Randomly cut springs in a harmonic maple-leaf lattice: the zero-point energy

Atoms of mass 1 on the infinite maple-leaf lattice (the 3.3.3.3.6 tiling, whose bonds form disjoint hexagons, disjoint triangles and dimers) have one displacement x each. A site has 2 hexagon bonds, 2 triangle bonds and 1 dimer bond. A bond costs ½K(x_i − x_j)², with K = 4 (hexagon), 12 (triangle) and 1 (dimer). Independently, with probability 1/4, each triangle bond is removed.
Bound the quantum ground-state energy per atom, e, with ħ = 1.

Bounds and ranges, including those in percent, are rounded outwards (lower ends down, upper ends up). Gaps and other percentages come from the printed bounds.

Let ξ = 1 or 0 be the factor on a triangle bond's stiffness, so that ξ_k = ⟨ξᵏ⟩ = 3/4 for every k ≥ 1. With D the force-constant matrix in mass-weighted coordinates, e = ½ tr √D per atom. This is 2.69786 to 2.69795 if every ξ = 1, and 1.39235 to 1.39242 if every ξ = 0. It is jointly concave in the ξ's and, as a trace norm, jointly convex in their square roots. By Jensen's inequality, the uniform crystal with ξ = 3/4 gives e ≤ 2.460, and that with ξ = 9/16 = ⟨√ξ⟩² gives e ≥ 2.258. Raising one ξ lowers D^(−1/2), and with it the slope of e in any other, so e is also concave in the probability. Two pure domains thus give e ≥ 3/4 × 2.69786 + 1/4 × 1.39235 ≥ 2.371.

At most μ₀ = 1 mode per atom can have ω > 0. The moments μ_k = tr Dᵏ per atom are sums over closed walks on the springs. Staying on one has the weight K(1/m_i + 1/m_j), and stepping to another at the same atom ±K/m. Using one triangle bond j times brings a factor ξ_j:
μ₁ = 9 + 24ξ₁ = 27
μ₂ = 114 + 432ξ₁ + 576ξ₂ + 288ξ₁² = 1032
μ₃ = 1620 + 7920ξ₁ + 15552ξ₂ + 7776ξ₁² + 13824ξ₃ + 20736ξ₁ξ₂ − 3456ξ₁³ = 44172
μ₄ = 24264 + 145152ξ₁ + 346752ξ₂ + 211392ξ₁² + 497664ξ₃ + 746496ξ₁ξ₂ − 124416ξ₁³ + 331776ξ₄ + 663552ξ₁ξ₃ + 373248ξ₂² − 248832ξ₁²ξ₂ = 1979820

Now 2e sums ω over the modes, and μ_k sums ω²ᵏ. By Hölder's inequality, e ≤ ½√(μ₀μ₁) ≤ 2.5981 and e ≥ ½√(μ₁³/μ₂) ≥ 2.1836. Polynomials that are nonnegative for ω ≥ 0 and have no odd power beyond ω, summed over the modes, do better:
(ω − 3)²(ω − 7)²(ω² + 20ω + 121) = ω⁶ − 137ω⁴ + 9223ω² − 42000ω + 53361 ≥ 0, so 84000e ≤ 53361μ₀ + 9223μ₁ − 137μ₂ + μ₃, or e ≤ 2.4425.
ω(ω − 4)²(ω − 7)²(149ω³ + 3278ω² + 25589ω + 74536) = 149ω⁸ − 20154ω⁶ + 987029ω⁴ − 25852400ω² + 58436224ω ≥ 0, so 116872448e ≥ 25852400μ₁ − 987029μ₂ + 20154μ₃ − 149μ₄, or e ≥ 2.3499.

Such polynomials with n double roots need the moments up to μ_2n, and the best roots are Gauss nodes. The moments are exact, from an expansion in the fluctuations of ξ with the listed number of terms.
n | μ_2n/μ_(2n−1) | terms | e ≥ | e ≤ | gap/upper bound | seconds from n − 1 to n
2 | 44.8 | 46 | 2.354 | 2.440 | 3.5% | 0.003
3 | 46.5 | 204 | 2.386 | 2.423 | 1.5% | 0.005
4 | 47.3 | 821 | 2.4010 | 2.4175 | 0.68% | 0.007
5 | 47.8 | 3191 | 2.4061 | 2.4156 | 0.39% | 0.02
6 | 48.2 | 12113 | 2.4089 | 2.4147 | 0.24% | 0.07
8 | 48.8 | 168466 | 2.41122 | 2.41384 | 0.11% | 1
10 | 49.3 | 2268012 | 2.41215 | 2.41357 | 0.059% | 18
In all, 2.41215 ≤ e ≤ 2.41357.

The random mixture lies 1.71% to 1.78% above two pure domains. At other probabilities, with n = 9:
probability | μ₁ | μ₂ | e ≥ | e ≤ | excess over domains
0.1 | 30.6 | 1254.48 | 2.58621 | 2.58794 | 0.73% to 0.81%
0.5 | 21 | 690 | 2.09846 | 2.10083 | 2.6% to 2.8%
0.75 | 15 | 384 | 1.7575 | 1.7608 | 2.2% to 2.5%
0.9 | 11.4 | 217.68 | 1.5399 | 1.5436 | 1.1% to 1.4%